Classical Heisenberg spins on the stacked triangular lattice, with J₁, J₂ and J₄

The infinite stacked triangular lattice consists of the integer points (x, y, z), with metric R² = x² + xy + y² + 2z². Each site has a classical unit vector S in three dimensions, and H = Σ J Sᵢ·Sⱼ, counting each pair once, with couplings labelled by symmetry class.

class | R² | example | pairs per site
1 | 1 | (0,0,0) to (1,0,0) | 3
2 | 2 | (0,0,0) to (0,0,1) | 1
4 | 4 | (0,0,0) to (2,0,0) | 3

Bound the ground-state energy per site, E₀, for (J₁, J₂, J₄) = (10, −2, 1), (4, 4, 1), (3, 2, −1) and (−1, −1, 1).

Decimal bounds are rounded outwards (lower ones down, upper ones up). Gaps come from the printed bounds.

The Luttinger–Tisza method relaxes |S| = 1 on every site to ⟨|S|²⟩ = 1 on average. The energy is then a quadratic form in Fourier modes, so E₀ ≥ min λ(k), where λ is Λ = ½ Σ J e^(ik·r), summed over the separations r. Here k·r = ux + vy + wz.
Λ = J₁(cos u + cos(u−v) + cos v) + J₂ cos w + J₄(cos 2u + cos(2u−2v) + cos 2v)

Symmetric points of the zone give:
k₁ = (0°, 0°, 0°): 3J₁ + J₂ + 3J₄
k₂ = (180°, 0°, 0°): J₂ + 3J₄ − J₁
k₃ = (0°, 0°, 180°): 3J₁ − J₂ + 3J₄
k₄ = (−120°, 120°, 0°): (2J₂ − 3J₁ − 3J₄)/2
k₅ = (180°, 0°, 180°): 3J₄ − J₁ − J₂
k₆ = (−120°, 120°, 180°): (−3J₁ − 2J₂ − 3J₄)/2

For (10, −2, 1), in terms of each class's mean C = ⟨Sᵢ·Sⱼ⟩, the energy per site is E = 30C₁ − 2C₂ + 3C₄ ≥ −35. A squared sum of the spins a, b, c, … of a cluster is never negative, and averaging it over the cluster's symmetry images constrains these means. Brackets give the classes of its pairs. Elaborate squares can do better than simple ones, but are listed only where they match the best bound from λ.
On the equilateral triangle a (0,0,0), b (1,0,0), c (0,1,0) [all pairs in class 1], ⟨|a + b + c|²⟩ = 3 + 6C₁, so L₁ = 1 + 2C₁ ≥ 0.
On the equilateral triangle a (0,0,0), b (2,0,0), c (0,2,0) [all pairs in class 4], ⟨|a + b + c|²⟩ = 3 + 6C₄, so L₂ = 1 + 2C₄ ≥ 0. So E + 37/2 = 15L₁ + (3/2)L₂ + 2(1 − C₂) ≥ 0.
In floating point, λ = 31, −9, 35, −37/2, −5, −29/2 at the symmetric points. The least found is −37/2, at k₄.
Coplanar spins at azimuth k·r on the site at r, with k = (120°, −120°, 0°), all at polar angle 90° (as whenever none is given), have C = (−1/2, 1, −1/2) and E = −37/2. So E₀ = −37/2. Relative to the size of the upper bound, the gaps were 89% (bonds) and 0 (squares). The lower bound used only ⟨|S|²⟩ = 1, so it holds for every mode. The uniform mode has eigenvalue 31, so at magnetization M, E ≥ −37/2 + (99/2)M², and a field h ≥ 99, which adds −hM, saturates the spins.

For (4, 4, 1), E = 12C₁ + 4C₂ + 3C₄ ≥ −19. Better, E + 23/2 = 6L₁ + (3/2)L₂ + 4(1 + C₂) ≥ 0.
Here λ = 19, 3, 11, −7/2, −5, −23/2 at the symmetric points. The least found is −23/2, at k₆.
Coplanar spins with k = (120°, −120°, 180°) have C = (−1/2, −1, −1/2) and E = −23/2. So E₀ = −23/2. The gaps were 65% (bonds) and 0 (squares).

For (3, 2, −1), E = 9C₁ + 2C₂ − 3C₄ ≥ −14.
On a (1,−1,0), b (0,0,0), c (1,0,0), d (2,0,0), e (0,1,0) [ab, ac, bc, be, cd, ce in class 1; ad, ae, de in a further class 3′, with R² = 3; bd in 4], ⟨|2a + 3b + 2c − d + 2e|²⟩ = 22 + 48C₁ − 6C₄, so L₃ = 11 + 24C₁ − 3C₄ ≥ 0. So E + 8 = (3/8)L₃ + 2(1 + C₂) + (15/8)(1 − C₄) ≥ 0.
Here λ = 8, −4, 4, −1, −8, −5 at the symmetric points. The least found is −8, at k₅.
Collinear spins with k = (180°, 0°, 180°) have C = (−1/3, −1, 1) and E = −8. So E₀ = −8. The gaps were 75% (bonds) and 0 (squares).

For (−1, −1, 1), E = −3C₁ − C₂ + 3C₄ ≥ −7.
On a (0,0,0), b (2,0,0), c (0,1,0), d (2,1,0), e (−1,2,0), f (1,2,0) [ac, bd, ce, df in 1; ae, bc, bf, cf in 3′; ab, cd, ef in 4; ad, af, be, de in a further class 7, with R² = 7], ⟨|a + b − c − d + e + f|²⟩ = 6 − 8C₁ + 6C₄, so L₄ = 3 − 4C₁ + 3C₄ ≥ 0. So E + 29/8 = (3/8)L₂ + (3/4)L₄ + (1 − C₂) ≥ 0.
Here λ = −1, 3, 1, −1, 5, 1 at the symmetric points. A numerical search suggests the line k = (2q, q, 0). Along it, with t = cos q, λ = 8t⁴ − 6t² − 2t − 1, which is least at t = 0.6830. The least found is −3.4240, at k = (93.8°, 46.9°, 0°). A grid of N steps along each reciprocal period misses at most B(2π/N)²/8, where B sums bounds on Λ's second derivatives in those phases. With B = 21, the grids N = 8, 64, 8192 (refined only where needed, in interval arithmetic) have the least λ = −3.4142, −3.4194, −3.4240, and so prove E₀ ≥ −5.1, −3.445, −3.4241, in 0.1 s.
Coplanar spins with k = (93.8°, 46.9°, 0°) have C = (0.4334, 1, −0.3746) and E ≤ −3.4240. So −3.4241 ≤ E₀ ≤ −3.4240. The gaps were 104% (bonds), 5.9% (squares) and 0.0029% (Luttinger–Tisza, all from the grid and rounding).